Weighted clusters for the spin-1/2 Heisenberg model on the stacked honeycomb lattice, J = (1, 1)

Spins 1/2 sit on the infinite stacked honeycomb lattice (identical layers directly above each other). Its 3D cell has two sites (A1, A2), and A2(−1,0,0) is A2 shifted by (−1,0,0) cells. Each cell's five bonds form two symmetry classes:
class 1, J₁ = 1: A1–A2, A1–A2(−1,0,0), A1–A2(0,−1,0) (in a layer, making sheets)
class 2, J₂ = 1: A1–A1(0,0,1), A2–A2(0,0,1) (between layers, making chains)
H = Σ J Sᵢ·Sⱼ counts each bond once, with ħ = 1. Bound the ground-state energy per site, e.

Bounds are rounded outwards (lower ones down, upper ones up), and a tiny safety margin can shift even round values. Unless stated otherwise, gaps and percentages come from the printed numbers.

Let c₁, c₂ be the means of ⟨S·S⟩ over each class. Then e = 1.5 c₁ + c₂. Adding angular momenta shows 3c₁ + 2c₂ ≥ −7/4 on a five-arm star (A1, A2, A1(0,0,1), A1(0,0,−1), A2(−1,0,0), A2(0,−1,0)). Multiplying by 0.5 gives e ≥ −0.8750.

Any state bounds e from above. These repeat a unit along the given cell vectors, perhaps with commuting or disjoint gates on top, so that interval arithmetic can evaluate them on the infinite lattice.
optimized unit | repeated by | e ≤
four unentangled spins | (1,0,0) (0,1,0) (0,0,2) | −0.625 + 10⁻⁶
four spins with 10 commuting gates exp(−iθSᶻSᶻ), one a bond, in local axes | (1,0,0) (0,1,0) (0,0,2) | −0.7617
one 16-site cluster | (1,0,2) (1,0,−2) (1,−2,0) | −0.7180
one 16-site cluster joined by four 4-site gates | (2,−2,0) (1,1,0) (0,0,2) | −0.7689

For Anderson's cluster bound, spread one cell's total couplings, 3 for c₁ and 2 for c₂, over the matching terms in a cluster, to make an operator W. Averaged over its symmetry copies, ⟨W⟩ = 2e in the ground state, so e ≥ λ/2 for its lowest eigenvalue λ. The weights can be tuned, and other terms added with weights that cancel over equivalent places, since neither changes that average. These are six of 45 clusters tried with tuned weights, each the best trade-off of bound and simplicity in its size range, except V, picked as a weaker contrast:
I, A1 with four of its five neighbours: A1, A2(−1,0,0), A2(0,−1,0), A1(0,0,1), A1(0,0,−1)
II, A1 with its five neighbours: A1, A1(0,0,1), A1(0,0,−1), A2, A2(−1,0,0), A2(0,−1,0)
III, A1 with two of its five neighbours and eight further sites: A1, A1(0,0,1), A1(0,0,−1), A1(0,0,2), A1(0,0,−2), A2(0,0,1), A2(0,0,−1), A2(−1,0,1), A2(−1,0,−1), A2(0,−1,1), A2(0,−1,−1)
IV, a square with nine of its twelve neighbours: A1, A2, A2(0,0,1), A1(0,0,1), A1(0,0,−1), A2(0,0,−1), A1(1,0,0), A1(0,1,0), A1(1,0,1), A1(0,1,1), A2(0,0,2), A2(−1,0,0), A2(0,−1,0)
V, A1 with two of its five neighbours and ten further sites: A1, A1(0,0,1), A1(0,0,−1), A1(0,0,2), A1(0,0,−2), A1(0,0,3), A1(0,0,−3), A2(0,0,1), A2(0,0,−1), A2(−1,0,1), A2(−1,0,−1), A2(0,−1,1), A2(0,−1,−1)
VI, a square with its twelve neighbours: A1, A2, A2(0,0,1), A1(0,0,1), A1(0,0,−1), A2(0,0,−1), A1(0,0,2), A2(0,0,2), A1(1,0,0), A1(0,1,0), A2(−1,0,0), A2(0,−1,0), A1(1,0,1), A1(0,1,1), A2(−1,0,1), A2(0,−1,1)

The table has certified lower bounds on e, with the number of free weights in brackets. The gap is from a row's best bound to the best trial state's energy, relative to that energy's magnitude, 0.7689.
cluster | sites | bonds by class | equal weights | tuned weights | added pair terms | added four-site terms | gap | seconds
I | 5 | 2+2 | −0.9530 | none free | none free | none free | 24% | <0.1
II | 6 | 3+2 | −0.8751 | none free | none free | none free | 14% | <0.1
III | 11 | 6+4 | −0.8693 | −0.8683 (1) | −0.8408 (4) | −0.8407 (8) | 9.3% | 0.3
IV | 13 | 9+7 | −0.9286 | −0.8546 (10) | −0.8262 (37) | not run | 7.5% | 8
V | 13 | 6+6 | −0.9678 | −0.8682 (2) | −0.8399 (9) | −0.8385 (51) | 9.1% | 6
VI | 16 | 12+10 | −0.9681 | −0.8485 (4) | −0.8249 (11) | not run | 7.3% | 15
On VI, tuned weights close 60% of the gap from −0.9681 and added pair terms 12%.

Number the sites of IV from 1 to 13. Each row's terms share its weight evenly.
for | terms | equal weight | mean in a ground state of that W | tuned weight
c₁ | 1–2 | 1/3 | −0.261 | 0.72
c₁ | 1–12, 1–13 | 2/3 | −0.395 | 0.61
c₁ | 2–7, 2–8 | 2/3 | −0.353 | 0.76
c₁ | 3–4 | 1/3 | −0.364 | 0.31
c₁ | 3–9, 3–10 | 2/3 | −0.322 | 0.57
c₁ | 5–6 | 1/3 | −0.624 | 0.03
c₂ | 1–4 | 2/7 | −0.320 | 0.32
c₂ | 1–5 | 2/7 | −0.244 | 0.3
c₂ | 2–3 | 2/7 | −0.280 | 0.68
c₂ | 2–6 | 2/7 | −0.262 | 0.37
c₂ | 3–11 | 2/7 | −0.346 | 0.28
c₂ | 7–9, 8–10 | 4/7 | −0.547 | 0.05
Equal weights let c₁ be −0.624 on 5–6 but −0.261 on the equivalent 1–2. Tuning gives these two terms the weights 0.030 and 0.72, and both means become −0.344 in a mixture of the tuned W's lowest states. For total Sᶻ = 1/2, 3/2, 5/2, 7/2, 9/2, W's lowest levels are −1.7092, −1.7092, −1.6364, −1.5145, −1.2319, and no other sector goes below the least of them. With these rounded weights, interval Cholesky factorization proves W ≥ −1.7092, so e ≥ −0.8546.

That optimum still tells apart operators that the lattice makes equivalent. Added terms equalize the sets (a), (b) and (c) in turn, each the best of up to four tried, using 20 of the 27 further free weights.
set | added terms | mean just before its turn | weight
(a) | S·S on 1–3 | 0.199 | −0.741
(a) | S·S on 1–6 | 0.237 | 0.03
(a) | S·S on 2–4 | 0.236 | 0.151
(a) | S·S on 2–5 | 0.221 | −0.76
(a) | S·S on 2–9, 2–10 | 0.221 | 0.344
(a) | S·S on 3–7, 3–8 | 0.236 | 0.418
(a) | S·S on 4–11 | 0.239 | 0.128
(a) | S·S on 4–12, 4–13 | 0.239 | 0.092
(a) | S·S on 5–12, 5–13 | 0.249 | 0.272
(a) | S·S on 6–7, 6–8 | 0.248 | −0.163
(a) | S·S on 9–11, 10–11 | 0.249 | 0.229
(b) | S·S on 1–7, 1–8 | 0.234 | −0.05
(b) | S·S on 2–12, 2–13 | 0.234 | −0.522
(b) | S·S on 4–9, 4–10 | 0.240 | 0.217
(b) | S·S on 7–8 | 0.243 | 0.094
(b) | S·S on 9–10 | 0.243 | 0.103
(b) | S·S on 12–13 | 0.250 | 0.158
(c) | S·S on 1–9, 1–10 | −0.229 | 0.012
(c) | S·S on 3–12, 3–13 | −0.224 | 0.22
(c) | S·S on 4–7, 4–8 | −0.247 | 0.039
(c) | S·S on 5–7, 5–8 | −0.238 | −0.181
(c) | S·S on 6–12, 6–13 | −0.268 | −0.143
(c) | S·S on 7–10, 8–9 | −0.216 | 0.053
The twelve earlier weights are now 0.443, 0.496, 0.614, 0.455, 1.044, −0.052, 0.199, 0.209, 0.79, 0.251, 0.493, 0.058. With this rounding, W ≥ −1.6638, so e ≥ −0.8319, a gain of 0.0227. With unrounded weights, the three steps bring 86%, 7% and 6% of the gain (99% in all, owing to rounding). The table's −0.8262 comes from a separate certificate, with all 37 free weights tuned to seven decimals.

The best lower bound is the table's entry for VI with added pair terms, whose certificate isn't printed. So −0.8249 ≤ e ≤ −0.7689, which is 0.1439 to 0.1999 below the unentangled state's −0.625. Quantum Monte Carlo on 864 sites at temperature 1/40 gives an uncertified −0.7810 ± 0.0001, 78% of the way from the lower bound to the upper.
uncertified mean | optimum of cluster VI | best trial state | difference × coefficient in e
c₁ | −0.3339 | −0.3018 | 0.0482
c₂ | −0.3240 | −0.3163 | 0.0077
The last column adds up to 0.0559, which differs from cluster VI's gap of 0.0560 owing to rounding.

Retuning cluster IV, without added terms, at other values of J₂ gives these bounds, beside its uncertified means:
J₂ | e ≥ | c₁ | c₂
0.25 | −0.6509 | −0.40 | −0.18
0.5 | −0.7053 | −0.39 | −0.25
0.75 | −0.7746 | −0.37 | −0.30
1.25 | −0.9431 | −0.32 | −0.37
1.5 | −1.0381 | −0.30 | −0.39
2 | −1.2419 | −0.27 | −0.42
Used as a trial state at another J₂, the original ground state has energy e + (c₂)(J₂ − 1), which can't be below that row's bound. Since e ≤ −0.7689, J₂ = 2 gives c₂ ≥ (−1.2419 + 0.7689)/1 ≥ −0.473 and J₂ = 0.25 gives c₂ ≤ (−0.6509 + 0.7689)/(−0.75) ≤ −0.157.